Whole electrons as constraints: SiF as its bond stretches, (11e, 8o)

The bond length is set to r = 1.64, 2.8, 3.3 and 4.1 Å. At each point H is the Coulomb Hamiltonian of 11 electrons in the 8 active orbitals of a ²B₂ CASSCF/cc-pVTZ solution, with 6 inner orbitals (4 a₁, 1 b₁, 1 b₂) kept full. This finite model is defined by its integrals in double precision, and its lower bounds say nothing about the continuum.

The active orbitals are rotated to diagonalize their Löwdin population on one side of the bond, A (F), assigned to A if that exceeds ½, and made natural within each side. At 4.1 Å, A has orbitals 1, 2, 3, 4 and 5 of these (C2v labels), where outer means beyond the valence shells:
1 (b₂): F 2pπ
2 (a₁): F 2sσ
3 (b₁): F 2pπ
4 (a₁): F 2pσ
5 (b₁): outer F pπ
6 (a₁): Si 3sσ
7 (b₂): Si 3pπ
8 (a₁): Si 3pσ

E(r) is H's lowest doublet eigenvalue, in millihartree (mEh) from −388.468 hartree, and the stretching energy is E(4.1 Å) − E(1.64 Å). Do the density-matrix lower bounds share out fractions of an electron, and what does it buy to forbid that?

Energy bounds are rounded outwards (lower ones down, upper ones up). The gaps and percentages that follow come from the printed numbers.

⟨H⟩ is linear in the one- and two-electron density matrices (the moments), so its minimum under conditions that every state obeys is a lower bound, here certified in interval arithmetic. The minimizing moments are called the optimum. With annihilators a, occupations n = a†a and their total N, ⟨B†B⟩ ≥ 0 for any linear combination B of monomials aa (D), a†a† (Q) or a†a (G). For aaa (T1) or a†aa (T2), the three-electron terms cancel in ⟨B†B + BB†⟩ ≥ 0. With S_z = S = 1/2, the sum rules are ⟨X(N↑ − 6)⟩ = ⟨X(N↓ − 5)⟩ = ⟨XS₊⟩ = 0 for X = 1 or a†a.

A count K, meaning a sum of occupations with integer coefficients, has integer eigenvalues, so ⟨(K − j)(K − j − 1)⟩ ≥ 0 for every whole j. This cut is linear in the moments. It says that if ⟨K⟩ has the fractional part f, then K's variance is at least f(1 − f), where G only asks for 0.

Full CI gives a numerically exact trial state Ψ, and a stretching energy of 201.947 mEh. Each lower bound below is followed by its gap to the trial energy, as a share of that. N_A counts the active electrons on A, and is listed by its mean and variance (rounded and uncertified). A ! marks a variance that no state could have.
r | E ≤ | N_A in Ψ | E ≥ by DQG | its N_A | E ≥ by DQG+T1+T2 | its N_A
1.64 Å | 0.031 | 7.207, 0.442 | −1.713 (0.86%) | 7.206, 0.442 | −0.103 (0.066%) | 7.207, 0.442
2.8 Å | 159.728 | 7.419, 0.279 | 156.29 (1.7%) | 7.415, 0.272 | 159.629 (0.049%) | 7.418, 0.279
3.3 Å | 193.780 | 7.106, 0.104 | 190.76 (1.5%) | 7.122, 0.105 ! | 193.684 (0.048%) | 7.106, 0.104
4.1 Å | 201.978 | 7.006, 0.007 | 200.277 (0.84%) | 7.020, 0.010 ! | 201.957 (0.010%) | 7.006, 0.007
So at 4.1 Å, DQG shares the charge between the sides as no state or mixture of states could.

At 4.1 Å, Ψ has the leading weights |22210211⟩ 0.990, |22220210⟩ 0.0062, |22012211⟩ 0.0032, |22200212⟩ 0.00042 (digits are occupations), and the mean occupations 2.00, 2.00, 1.99, 1.01, 0.01, 2.00, 1.00, 0.99. The DQG optimum has 2.00, 2.00, 1.97, 1.05, 0.01, 2.00, 1.00, 0.99. A search over coefficients 0 and ±1 now adds, at first one at a time, cuts that are violated by over 0.001 (n with no arrow counts both spins). Each line describes the optimum under the cuts above it, only the first few are shown, and a sum marked ≈ was taken before rounding. From DQG, each line's cut is the best of up to six tried, except an opening one for N_A.

From DQG, where E ≥ 200.277:
K = N_A = n₁ + n₂ + n₃ + n₄ + n₅ has the mean 7.020 and the variance 0.010, below 0.020×0.980 = 0.020 (in Ψ, 7.006 and 0.007). Imposing ⟨(K − 7)(K − 8)⟩ ≥ 0 gives E ≥ 200.633, with 21% of the gap closed.
K = n₄↑ + n₆ + n₇ + n₈ has the mean 4.3354 and the variance 0.2210, below 0.3354×0.6646 = 0.2229 (in Ψ, 4.3319 and 0.2218). Imposing ⟨(K − 4)(K − 5)⟩ ≥ 0 gives E ≥ 200.790, with 30% of the gap closed so far.
K = n₁↑ + n₂↑ + n₃↓ + n₄↑ + n₅↓ has the mean 3.3406 and the variance 0.2230, below 0.3406×0.6594 = 0.2246 (in Ψ, 3.3378 and 0.2239). Imposing ⟨(K − 3)(K − 4)⟩ ≥ 0 gives E ≥ 200.837, with 33% of the gap closed so far.

At 2.8 Å, the orbitals are 1 [F 2sσ, a₁], 2 [F 2pπ, b₂], 3 [F 2pπ, b₁], 4 [F 2pσ, a₁], 5 [outer F pπ, b₁], 6 [Si 3sσ, a₁], 7 [Si 3pπ, b₂] and 8 [Si 3pσ, a₁], with the first 5 on A. Ψ has the leading weights |22210211⟩ 0.533, |22220210⟩ 0.428, |22200212⟩ 0.013, |21220220⟩ 0.0076, and the mean occupations 2.00, 1.99, 1.98, 1.43, 0.02, 2.00, 1.01, 0.57. The DQG optimum has 2.00, 1.99, 1.98, 1.43, 0.02, 2.00, 1.01, 0.58.

From DQG, where E ≥ 156.29:
K = n₁↓ + n₂↓ + n₃ + n₅ has the mean 3.9863 and the variance 0.0111, below 0.9863×0.0137 = 0.0135 (in Ψ, 3.9898 and 0.0108). Imposing ⟨(K − 3)(K − 4)⟩ ≥ 0 gives E ≥ 156.39, with 2.9% of the gap closed.
K = n₂↓ + n₆↓ + n₇↓ + n₈↓ − n₂↑ has the mean 1.2688 and the variance 0.1946, below 0.2688×0.7312 = 0.1965 (in Ψ, 1.2693 and 0.1968). Imposing ⟨(K − 1)(K − 2)⟩ ≥ 0 gives E ≥ 156.46, with 4.9% of the gap closed so far.
K = n₁↑ + n₂↑ + n₃↓ + n₄↑ + n₅↓ has the mean 3.6936 and the variance 0.2108, below 0.6936×0.3064 = 0.2125 (in Ψ, 3.6971 and 0.2118). Imposing ⟨(K − 3)(K − 4)⟩ ≥ 0 gives E ≥ 156.52, with 6.7% of the gap closed so far.
K = n₁↓ + n₂↑ + n₄ + n₆↑ + n₈↓ has the mean 4.6926 and the variance 0.2117, below 0.6926×0.3074 = 0.2129 (in Ψ, 4.6968 and 0.2118). Imposing ⟨(K − 4)(K − 5)⟩ ≥ 0 gives E ≥ 156.56, with 7.9% of the gap closed so far.
K = n₅↑ + n₆↓ + n₇ − n₃↓ − n₅↓ has the mean 1.0212 and the variance 0.0177, below 0.0212×0.9788 = 0.0208 (in Ψ, 1.0178 and 0.0200). Imposing ⟨(K − 1)(K − 2)⟩ ≥ 0 gives E ≥ 156.58, with 8.4% of the gap closed so far.

The lower bounds after up to 31 such cuts each (at most 12 a round), with the share of each gap that the cut for N_A alone closes, and that all of them close (– if the search found none violated by over 0.001 at the start, or there was no gap):
r | DQG and cuts | N_A alone | all cuts | DQG+T1+T2 and cuts | N_A alone | all cuts
1.64 Å | −1.713 (0.86%) | – | – | −0.103 (0.066%) | – | –
2.8 Å | 156.58 (1.6%) | – | 8.4% | 159.629 (0.049%) | – | –
3.3 Å | 191.55 (1.1%) | 0% (E ≥ 190.76) | 26% | 193.684 (0.048%) | – | –
4.1 Å | 200.837 (0.56%) | 21% (E ≥ 200.633) | 33% | 201.957 (0.010%) | – | –

At 4.1 Å, DQG with cuts (18 s, the whole search included) is still looser than DQG+T1+T2 without (18 s). In this orbital space the stretching energy is at least 200.277 − 0.031 = 200.246 mEh by DQG, and at least 201.957 − 0.031 = 201.926 by DQG+T1+T2.